Bounding H² instead of H: a compass model in a field on a star with three arms

Each site has a spin ½ with Pauli matrices X, Y, Z, and a string is a product of these. Enclose the lowest eigenvalue E₀ of
  (a) H = 4Z₁Z₂ + 4Y₁Y₃ + 4X₁X₄ − X₁ − X₂ − X₃ − X₄
  (b) H = Y₁Y₂ + X₁X₃ + Z₁Z₄ − 2X₁ − X₂ − X₃ − X₄

Bounds are rounded outwards (lower ones down, upper ones up). Percentages come from the rounded numbers as printed.

(a) A sum Σ aP of mutually anticommuting strings squares to Σ a², so it is at least −√(Σ a²). Splitting the terms into such groups,
  4Z₁Z₂ + 4Y₁Y₃ + 4X₁X₄ ≥ −√(16 + 16 + 16) = −4√3
  −X₁ − X₂ − X₃ − X₄ ≥ −4 (term by term)
and E₀ ≥ −4 − 4√3 ≥ −10.9283.

In H², only commuting pairs leave cross terms:
  2(4Z₁Z₂)(−X₃) = −8Z₁Z₂X₃
  2(4Z₁Z₂)(−X₄) = −8Z₁Z₂X₄
  2(4Y₁Y₃)(−X₂) = −8Y₁X₂Y₃
  2(4Y₁Y₃)(−X₄) = −8Y₁Y₃X₄
  2(4X₁X₄)(−X₁) = −8X₄
  2(4X₁X₄)(−X₂) = −8X₁X₂X₄
  2(4X₁X₄)(−X₃) = −8X₁X₃X₄
  2(4X₁X₄)(−X₄) = −8X₁
  2(−X₁)(−X₂) = 2X₁X₂
  2(−X₁)(−X₃) = 2X₁X₃
  2(−X₁)(−X₄) = 2X₁X₄
  2(−X₂)(−X₃) = 2X₂X₃
  2(−X₂)(−X₄) = 2X₂X₄
  2(−X₃)(−X₄) = 2X₃X₄
So H² = 52 − 8Z₁Z₂X₃ − 8Z₁Z₂X₄ − 8Y₁X₂Y₃ − 8Y₁Y₃X₄ − 8X₄ − 8X₁X₂X₄ − 8X₁X₃X₄ − 8X₁ + 2X₁X₂ + 2X₁X₃ + 2X₁X₄ + 2X₂X₃ + 2X₂X₄ + 2X₃X₄. Shifting H cancels X₄ and X₁: (H − 4)² = 68 − 8Z₁Z₂X₃ − 8Z₁Z₂X₄ − 32Z₁Z₂ − 8Y₁X₂Y₃ − 8Y₁Y₃X₄ − 32Y₁Y₃ − 8X₁X₂X₄ − 8X₁X₃X₄ − 30X₁X₄ + 2X₁X₂ + 2X₁X₃ + 2X₂X₃ + 2X₂X₄ + 8X₂ + 2X₃X₄ + 8X₃.

Grouping again,
  8X₂ − 8Z₁Z₂X₃ ≤ √(64 + 64) = 8√2
  −32Z₁Z₂ − 32Y₁Y₃ − 30X₁X₄ ≤ √(1024 + 1024 + 900) = 2√737
  8X₃ − 8Y₁X₂Y₃ ≤ √(64 + 64) = 8√2
  −8X₁X₂X₄ − 8Y₁Y₃X₄ ≤ √(64 + 64) = 8√2
  −8Z₁Z₂X₄ − 8X₁X₃X₄ ≤ √(64 + 64) = 8√2
  2X₁X₂ + 2X₁X₃ + 2X₂X₃ + 2X₂X₄ + 2X₃X₄ ≤ 10 (term by term)
Thus (H − 4)² ≤ 78 + 32√2 + 2√737 and E₀ ≥ −9.3249.

For an upper bound, take these blocks side by side (unnormalized, with Z = 1 on ↑):
  |↑↑↑⟩ + 4|↑↑↓⟩ + 4|↑↓↑⟩ + 7|↑↓↓⟩ − 7|↓↑↑⟩ − 4|↓↑↓⟩ − 4|↓↓↑⟩ − |↓↓↓⟩ on sites 1, 2 and 3, with ⟨X₁⟩ = −23/41, ⟨X₂⟩ = ⟨X₃⟩ = 32/41, ⟨Y₁Y₃⟩ = ⟨Z₁Z₂⟩ = −24/41
  |↑⟩ + |↓⟩ on site 4, with ⟨X₄⟩ = 1
A term's mean is the product of its parts' means in the blocks. This gives ⟨H⟩ = 4·(−24/41) + 4·(−24/41) + 4·(−23/41) + 23/41 − 32/41 − 32/41 − 1 = −366/41 ≤ −8.9268.

Hence −9.3249 ≤ E₀ ≤ −8.9268, a gap of 4.5% of the trial energy's depth below the spectrum's mean (at 0). Numerically (uncertified) E₀ ≈ −8.9282, so the lower bound has over 99% of the slack.

(b) Grouping the terms,
  −2X₁ + Y₁Y₂ + Z₁Z₄ ≥ −√(4 + 1 + 1) = −√6
  −X₂ − X₃ + X₁X₃ − X₄ ≥ −4 (term by term)
and E₀ ≥ −4 − √6 ≥ −6.4495.

The cross terms are
  2(Y₁Y₂)(−X₃) = −2Y₁Y₂X₃
  2(Y₁Y₂)(−X₄) = −2Y₁Y₂X₄
  2(X₁X₃)(−2X₁) = −4X₃
  2(X₁X₃)(−X₂) = −2X₁X₂X₃
  2(X₁X₃)(−X₃) = −2X₁
  2(X₁X₃)(−X₄) = −2X₁X₃X₄
  2(Z₁Z₄)(−X₂) = −2Z₁X₂Z₄
  2(Z₁Z₄)(−X₃) = −2Z₁X₃Z₄
  2(−2X₁)(−X₂) = 4X₁X₂
  2(−2X₁)(−X₃) = 4X₁X₃
  2(−2X₁)(−X₄) = 4X₁X₄
  2(−X₂)(−X₃) = 2X₂X₃
  2(−X₂)(−X₄) = 2X₂X₄
  2(−X₃)(−X₄) = 2X₃X₄
So H² = 10 − 2Y₁Y₂X₃ − 2Y₁Y₂X₄ − 4X₃ − 2X₁X₂X₃ − 2X₁ − 2X₁X₃X₄ − 2Z₁X₂Z₄ − 2Z₁X₃Z₄ + 4X₁X₂ + 4X₁X₃ + 4X₁X₄ + 2X₂X₃ + 2X₂X₄ + 2X₃X₄. Shifting H cancels X₃ and X₁X₃: (H − 2)² = 14 − 2Y₁Y₂X₃ − 2Y₁Y₂X₄ − 4Y₁Y₂ − 2X₁X₂X₃ + 6X₁ − 2X₁X₃X₄ − 2Z₁X₂Z₄ − 2Z₁X₃Z₄ − 4Z₁Z₄ + 4X₁X₂ + 4X₁X₄ + 2X₂X₃ + 2X₂X₄ + 4X₂ + 2X₃X₄ + 4X₄.

Grouping again,
  6X₁ − 4Y₁Y₂ − 4Z₁Z₄ ≤ √(36 + 16 + 16) = 2√17
  4X₂ − 2Y₁Y₂X₃ ≤ √(16 + 4) = 2√5
  4X₁X₂ − 2Z₁X₂Z₄ ≤ √(16 + 4) = 2√5
  4X₄ − 2Z₁X₃Z₄ ≤ √(16 + 4) = 2√5
  4X₁X₄ − 2Y₁Y₂X₄ ≤ √(16 + 4) = 2√5
  2X₂X₃ − 2X₁X₂X₃ + 2X₂X₄ + 2X₃X₄ − 2X₁X₃X₄ ≤ 10 (term by term)
Thus (H − 2)² ≤ 24 + 8√5 + 2√17 and E₀ ≥ −5.0806.

For an upper bound, take these blocks side by side:
  2|↑↑↑⟩ + 3|↑↑↓⟩ + |↑↓↑⟩ + 2|↑↓↓⟩ + 2|↓↑↑⟩ + |↓↑↓⟩ + 3|↓↓↑⟩ + 2|↓↓↓⟩ on sites 1, 2 and 4, with ⟨X₁⟩ = 7/9, ⟨X₂⟩ = ⟨X₄⟩ = 8/9, ⟨Y₁Y₂⟩ = ⟨Z₁Z₄⟩ = −4/9
  |↑⟩ + |↓⟩ on site 3, with ⟨X₃⟩ = 1
This gives ⟨H⟩ = −4/9 + 7/9 − 4/9 − 2·(7/9) − 8/9 − 1 − 8/9 = −40/9 ≤ −4.4444.

Hence −5.0806 ≤ E₀ ≤ −4.4444, a gap of 14% of the trial energy's depth below the spectrum's mean (at 0). Numerically E₀ ≈ −4.4495, so the lower bound has over 99% of the slack.